A ground-state bootstrap for a spin-½ chain with XX, XZ and X terms

Each site n ∈ ℤ has a spin ½, with Pauli matrices Xₙ, Yₙ, Zₙ, and

H = Σₙ [−XₙXₙ₊₁ − 1.5 XₙZₙ₊₁ − 0.25 Xₙ].

Without a trial state, bound ⟨ZₙXₙ₊₂⟩ and the energy per site, e, in every translation-invariant ground state.

Bounds are rounded outwards (lower ones down, upper ones up). Widths and percentages come from the printed bounds.

A ground state is stationary and no local operator A can lower its energy, so ⟨[H, A]⟩ = 0 and ⟨A†[H, A]⟩ ≥ 0. Here

[H, Xₙ] = 2i(−1.5Xₙ₋₁Yₙ),
[H, Yₙ] = 2i(−0.25Zₙ + 1.5Xₙ₋₁Xₙ − Xₙ₋₁Zₙ − ZₙXₙ₊₁ − 1.5ZₙZₙ₊₁),
[H, Zₙ] = 2i(0.25Yₙ + Xₙ₋₁Yₙ + YₙXₙ₊₁ + 1.5YₙZₙ₊₁).

A semidefinite program over locally translation-invariant density matrices on three spins gives only ⟨ZₙXₙ₊₂⟩ ≥ −1. Each line adds one equation, or the real part of one inequality, rescaled and with its strings translated to the origin. It was picked for its gain and brevity, from up to 12 violated ones tried at that step. Its value at the previous optimum and the program's new bound follow.
- A = 2X₂ + iX₁Y₂: ⟨X₁ + 8X₁X₂ + 42X₁Z₂⟩ ≥ 24 (was 0.00), and now ⟨ZₙXₙ₊₂⟩ ≥ −0.705.
- A = 2Z₁ − iY₁X₂ − iY₁Z₂: ⟨3X₁ − 5Z₁ + 54X₁X₂ + 52X₁Z₂ − 4Z₁X₂ − 6Z₁Z₂ − 16X₁X₃ − 16X₁Z₃⟩ ≥ 40 (was 38.01), and now ⟨ZₙXₙ₊₂⟩ ≥ −0.675.
- A = Y₁X₂: ⟨4Z₁ + Z₁X₂ − 6X₁X₂X₃ + 4X₁Z₂X₃⟩ = 0 (was −0.77), and now ⟨ZₙXₙ₊₂⟩ ≥ −0.671.
- A = X₁Y₂: ⟨6X₁ − 4Z₁ − X₁Z₂ − 6X₁Y₂Y₃ − 4X₁Z₂X₃ − 6X₁Z₂Z₃⟩ = 0 (was −0.97), and now ⟨ZₙXₙ₊₂⟩ ≥ −0.668.

Starting afresh from ⟨ZₙXₙ₊₂⟩ ≤ 1:
- A = 2Y₁ + 2iZ₁X₂ + iZ₁Z₂: ⟨X₁ − 3Z₁ + 42X₁X₂ + 34X₁Z₂ − 4Z₁X₂ − 6Z₁Z₂ − 16X₁X₃ − 8X₁Z₃⟩ ≥ 28 (was 0.00), and now ⟨ZₙXₙ₊₂⟩ ≤ 0.518.
- A = Z₁Y₂: ⟨Y₁Y₂ − Z₁Z₂ + 4X₁Y₂Y₃ − 4Z₁Z₂X₃ − 6Z₁Z₂Z₃⟩ = 0 (was 0.28), and now ⟨ZₙXₙ₊₂⟩ ≤ 0.517.
- A = Y₁X₂: ⟨4Z₁ + Z₁X₂ − 6X₁X₂X₃ + 4X₁Z₂X₃⟩ = 0 (was −0.32), and now ⟨ZₙXₙ₊₂⟩ ≤ 0.516.
- A = Y₁: ⟨Z₁ − 6X₁X₂ + 4X₁Z₂ + 4Z₁X₂ + 6Z₁Z₂⟩ = 0 (was −0.21), and now ⟨ZₙXₙ₊₂⟩ ≤ 0.514.

Starting afresh from e ≤ 1.467:
- A = X₂ − Z₂ + iX₁Y₂: ⟨Z₁ + 22X₁X₂ + 34X₁Z₂ + 4Z₁X₂ + 6Z₁Z₂ − 8X₁X₃ − 12X₁Z₃⟩ ≥ 20 (was −44.27), and now e ≤ −0.397.
- A = Y₁Y₂ + 2Z₁X₂ − Z₁Z₂: ⟨6X₁ + 3Z₁ + 18X₁X₂ + 8X₁Z₂ + 4Z₁X₂ + 6Z₁Z₂ + 8X₁X₃ + 14X₁Z₃⟩ ≥ 0 (was −14.30), and now e ≤ −0.547.
- A = 2X₂ + Z₂ + iX₁Y₂: ⟨2X₁ − Z₁ + 2X₁X₂ + 20X₁Z₂ − 4Z₁X₂ − 6Z₁Z₂ + 4X₁X₃ + 6X₁Z₃⟩ ≥ 8 (was 2.74), and now e ≤ −0.650.

The state may be averaged over complex conjugation and over the Pauli strings that commute with H, which settles many equations. With the remaining ones that fit the window (for single strings A within it), and the inequalities of all A on k adjacent spins, the bounds are as follows. Widths are those of e, relative to the estimate |e| ≈ 1.64832 from the trial state below.

spins | k | equations | ⟨ZₙXₙ₊₂⟩ | e | width / |e| | time
3 | 2 | 5 | −0.507 to 0.471 | −1.650 to −1.110 | 33% | 0.09 s
4 | 3 | 22 | 0.342 to 0.399 | −1.650 to −1.216 | 26% | 0.5 s
5 | 3 | 92 | 0.362 to 0.395 | −1.649 to −1.216 | 26% | 1 s
6 | 3 | 376 | 0.374 to 0.395 | −1.649 to −1.217 | 26% | 29 s

A matrix-product state of bond dimension 8 has ⟨ZₙXₙ₊₂⟩ = 0.3816 and proves e ≤ −1.64832. On five spins:

conditions | ⟨ZₙXₙ₊₂⟩
equations only | −0.516 to 0.565
equations, k = 1 | −0.516 to 0.564
equations, k = 2 | 0.129 to 0.406
equations, k = 3 | 0.362 to 0.395
e ≤ −1.64832 only | 0.3765 to 0.3844
equations, k = 3, e ≤ −1.64832 | 0.38131 to 0.38182

The interval from commutators, of width 0.033, is 4.2 times wider than the one from the trial energy, of width 0.0079. Without a trial state, the best bounds are 0.374 ≤ ⟨ZₙXₙ₊₂⟩ ≤ 0.395 and −1.649 ≤ e ≤ −1.217. They come from the first table's row for six spins. The programs' certificates are not printed.